Temple's inequality for a three-term power-law potential in three dimensions

(a) A particle in three dimensions has H = −∇² + V with V = r²/10 + r/4 + 4/r² (ħ²/2m = 1). E₀ is its lowest energy with angular momentum ℓ = 1. Enclose E₀ from the mean and variance of H in simple states, with a proved bound on the next level.
(b) As in (a), with V = r²/5 + r/4 + 4/r².
(c) As in (a), with V = r² + r/4 + 4/r².

Bounds are rounded outwards (lower ones down, upper ones up), ρ is rounded down, and energy variances are rounded up. Gaps and percentages come from the rounded numbers as printed.

(a) Writing ψ = rYf(r), with Y a spherical harmonic, makes f a radial function in 5 dimensions, with ∇²f = f″ + 4f′/r and weight r⁴.

Let E₁ be the next level in this sector. The isotonic potential V₀ = 25r²/256 + 7/(4r²) has levels eₙ = (5/16)(4n + 6). Since
  r²(V − V₀ − 39/40) = 3r⁴/1280 + r³/4 − 39r²/40 + 9/4 = r(r − 8/3)²(3r/1280 + 21/80) + (49/120)(r − 16/7)² + 7/60 ≥ 0
min–max gives E₁ ≥ 25/8 + 39/40 = 41/10.

If E₁ ≥ ρ, then (H − E₀)(H − ρ) ≥ 0, so a state of mean energy η < ρ and variance σ² gives Temple's bounds η − σ²/(ρ − η) ≤ E₀ ≤ η. Take ρ = 41/10.

For f = φ = r^(7/2) e^(−2r), (H + 4)f = (r²/10 + r/4 + 22/r − 75/(4r²))φ. Averaging over the normalized φ², ⟨rⁿ⁺¹⟩/⟨rⁿ⟩ = (n + 12)/4, so ⟨1/r⁴⟩ = 16/495, ⟨1/r³⟩ = 32/495, ⟨1/r²⟩ = 8/55, ⟨1/r⟩ = 4/11, ⟨r⟩ = 3, ⟨r²⟩ = 39/4, ⟨r³⟩ = 273/8 and ⟨r⁴⟩ = 4095/32. Then
  (f, (H + 4)f) = ⟨r²/10 + r/4 + 22/r − 75/(4r²)⟩ = 39/40 + 3/4 + 8 − 30/11 = 3079/440
  ‖(H + 4)f‖² = ⟨r⁴/100 + r³/20 + r²/16 + 22r/5 + 29/4 − 75/(8r) + 484/r² − 825/r³ + 5625/(16r⁴)⟩ = 819/640 + 273/160 + 39/64 + 66/5 + 29/4 − 75/22 + 352/5 − 160/3 + 125/11 = 207257/4224
so η = −4 + 3079/440 = 1319/440 and σ² = 207257/4224 − (3079/440)² < 0.0984. Thus E₀ ≥ 1319/440 − 0.0984/(41/10 − 1319/440) > 2.908.

So 2.908 ≤ E₀ ≤ 2.998, a gap of 8.0% of the height above the bottom of the well (1.12). Numerically (uncertified) E₀ ≈ 2.9824. On the same scale the lower bound misses it by 6.6%, and the upper by 1.4%. With the numerical E₁ ≈ 4.421 for ρ, this state would give about 2.9286 (uncertified).

(b) The isotonic potential V₀ = 49r²/256 + 649/(256r²) has levels eₙ = (7/16)(4n + 51/8). Since
  r²(V − V₀ − 4/5) = 11r⁴/1280 + r³/4 − 4r²/5 + 375/256 = (r − 2)²(11r²/1280 + 91r/320 + 97/320) + 3r/40 + 323/1280 ≥ 0
min–max gives E₁ ≥ 581/128 + 4/5 = 3417/640.

Take ρ = 16/3.

For f = φ = r^(5/2) e^(−2r), (H + 4)f = (r²/5 + r/4 + 18/r − 39/(4r²))φ. Averaging over the normalized φ², ⟨rⁿ⁺¹⟩/⟨rⁿ⟩ = (n + 10)/4, so ⟨1/r⁴⟩ = 16/189, ⟨1/r³⟩ = 8/63, ⟨1/r²⟩ = 2/9, ⟨1/r⟩ = 4/9, ⟨r⟩ = 5/2, ⟨r²⟩ = 55/8, ⟨r³⟩ = 165/8 and ⟨r⁴⟩ = 2145/32. Then
  (f, (H + 4)f) = ⟨r²/5 + r/4 + 18/r − 39/(4r²)⟩ = 11/8 + 5/8 + 8 − 13/6 = 47/6
  ‖(H + 4)f‖² = ⟨r⁴/25 + r³/10 + r²/16 + 36r/5 + 51/10 − 39/(8r) + 324/r² − 351/r³ + 1521/(16r⁴)⟩ = 429/160 + 33/16 + 55/128 + 18 + 51/10 − 13/6 + 72 − 312/7 + 169/21 = 165535/2688
so η = −4 + 47/6 = 23/6 and σ² = 165535/2688 − (47/6)² = 1789/8064. Thus E₀ ≥ 23/6 − (1789/8064)/(16/3 − 23/6) = 44579/12096 > 3.685.

So 3.685 ≤ E₀ ≤ 3.834, a gap of 10% of the height above the bottom of the well (1.49). Numerically (uncertified) E₀ ≈ 3.7879. On the same scale the lower bound misses it by 6.9%, and the upper by 3.1%. With the numerical E₁ ≈ 5.722 for ρ, this state would give about 3.7159 (uncertified).

(c) The isotonic potential V₀ = r² + 22/(9r²) has levels eₙ = 4n + 19/3. Since
  r²(V − V₀ − 3/4) = r³/4 − 3r²/4 + 14/9 = (r − 2)²(r/4 + 1/4) + 5/9 ≥ 0
min–max gives E₁ ≥ 31/3 + 3/4 = 133/12.

Take ρ = 133/12.

For f = φ = r³ e^(−3r), (H + 9)f = (r² + r/4 + 30/r − 14/r²)φ. Averaging over the normalized φ², ⟨rⁿ⁺¹⟩/⟨rⁿ⟩ = (n + 11)/6, so ⟨1/r⁴⟩ = 9/35, ⟨1/r³⟩ = 3/10, ⟨1/r²⟩ = 2/5, ⟨1/r⟩ = 3/5, ⟨r⟩ = 11/6, ⟨r²⟩ = 11/3, ⟨r³⟩ = 143/18 and ⟨r⁴⟩ = 1001/54. Then
  (f, (H + 9)f) = ⟨r² + r/4 + 30/r − 14/r²⟩ = 11/3 + 11/24 + 18 − 28/5 = 661/40
  ‖(H + 9)f‖² = ⟨r⁴ + r³/2 + r²/16 + 60r − 13 − 7/r + 900/r² − 840/r³ + 196/r⁴⟩ = 1001/54 + 143/36 + 11/48 + 110 − 13 − 21/5 + 360 − 252 + 252/5 = 591707/2160
so η = −9 + 661/40 = 301/40 and σ² = 591707/2160 − (661/40)² < 0.863. Thus E₀ ≥ 301/40 − 0.863/(133/12 − 301/40) > 7.282.

So 7.282 ≤ E₀ ≤ 7.525, a gap of 7.8% of the height above the bottom of the well (3.10). Numerically (uncertified) E₀ ≈ 7.4477. On the same scale the lower bound misses it by 5.3%, and the upper by 2.5%. With the numerical E₁ ≈ 11.54 for ρ, this state would give about 7.3101 (uncertified).